An image state outside a dielectric in a pressing field and a parallel magnetic field

The image charge is 0.5, and its plane lies β = 3 behind the wall, so v = 0.125/(z + 3). In atomic units H = −½ d²/dz² + V on the continuum z > 0, with a hard wall at 0 and V = −v + 0.001z + 0.0008z², for B = 0.04 and an orbit centred on the wall. Enclose E, the second level.

Bounds are rounded outwards (lower ones down, upper ones up), and coefficients so as to lower each tangent and raise the parabola. Gaps and percentages come from the printed numbers.

Near 0, v ≈ 1/24 − (1/72)z, and far out v ≈ 0.125/z − 0.375/z². Since V ≥ −0.125/z, the Coulomb level with one node, n = 2, gives E ≥ −0.125²/(2·2²) = −1/512. V is convex in 1/z, so it lies above its tangent at z = 6.7, 0.1171 − 0.5858/z. Hence E ≥ 0.1171 − 0.5858²/(2·2²) ≥ 0.0742. V is concave in z², so it lies below the parabola −0.00982 + 0.0009038z² that touches at z = 9. Its frequency is ω = √0.0018076, so E ≤ −0.00982 + 3.5ω ≤ 0.13899.

Some values, each from the unrounded v:
z | z·v | V | tangent | parabola
0.2 | 0.00781 | −0.0388 | −2.81 | −0.00978
0.8 | 0.0263 | −0.0316 | −0.615 | −0.00924
2 | 0.0500 | −0.0198 | −0.176 | −0.00620
4 | 0.0714 | −0.00106 | −0.0294 | 0.00464
6 | 0.0833 | 0.0209 | 0.0195 | 0.0227
8 | 0.0909 | 0.0478 | 0.0439 | 0.0480
10 | 0.0962 | 0.0804 | 0.0585 | 0.0806
20 | 0.109 | 0.335 | 0.0878 | 0.352
40 | 0.116 | 1.32 | 0.102 | 1.44

Temple's E ≥ ⟨H⟩ − variance/(ρ − ⟨H⟩) needs a floor ρ under all but two levels. The tangent at z = 8.2, with n = 3, gives 0.1747 − 1.017²/(2·3²) ≥ 0.1172, which is below E. Counting nodes in a staircase below V gives ρ = 0.216.

Lehmann's and Ritz's bounds from z (1 + αz)exp(−αz), with a geometric sequence of α chosen afresh in each row. The moments (uncertified) are Ritz's, and the variance is that of the mixture with the highest Temple bound. Gaps are relative to the last ⟨v⟩.
functions | first α | ratio | ⟨z⟩ | ⟨v⟩ | variance | lower | upper | gap/⟨v⟩ | seconds, given the α
2 | 0.33 | 1.3 | 9.42 | 0.0128 | 0.0039 | 0.091 | 0.154 | 4.8 | 0.02
3 | 0.46 | 1.2 | 8.17 | 0.0135 | 0.0012 | 0.125 | 0.140 | 1.1 | 0.02
4 | 0.5 | 1.2 | 8.44 | 0.0131 | 4.3e-4 | 0.1320 | 0.1373 | 0.40 | 0.02
6 | 0.4 | 1.2 | 8.29 | 0.0131 | 1.1e-4 | 0.1346 | 0.1357 | 0.084 | 0.03
9 | 0.5 | 1.2 | 8.23 | 0.0131 | 3.7e-5 | 0.13518 | 0.13535 | 0.013 | 0.04
13 | 0.2 | 1.2 | 8.24 | 0.0131 | 1.0e-6 | 0.1353149 | 0.1353248 | 7.6e-4 | 0.06
18 | 0.1 | 1.2 | 8.24 | 0.0131 | 3.9e-7 | 0.1353204 | 0.1353241 | 2.8e-4 | 0.08

So 0.1353204 ≤ E ≤ 0.1353241. Half of the variance comes from z < 15 with two functions, and from z < 12 with 18. Relative to ⟨v⟩, the earlier lower bounds fall short of the best upper one by 1050% (Coulomb) and 467% (tangent).

Varying β:
β | tangent | parabola | lower | upper
1.05 | 0.0709 | 0.137 | 0.130406 | 0.130416
2.1 | 0.0729 | 0.13816 | 0.133539 | 0.133549
3 | 0.0742 | 0.13899 | 0.135320 | 0.135325
4.2 | 0.0756 | 0.13994 | 0.137024 | 0.137036
8.4 | 0.0785 | 0.14217 | 0.140416 | 0.140429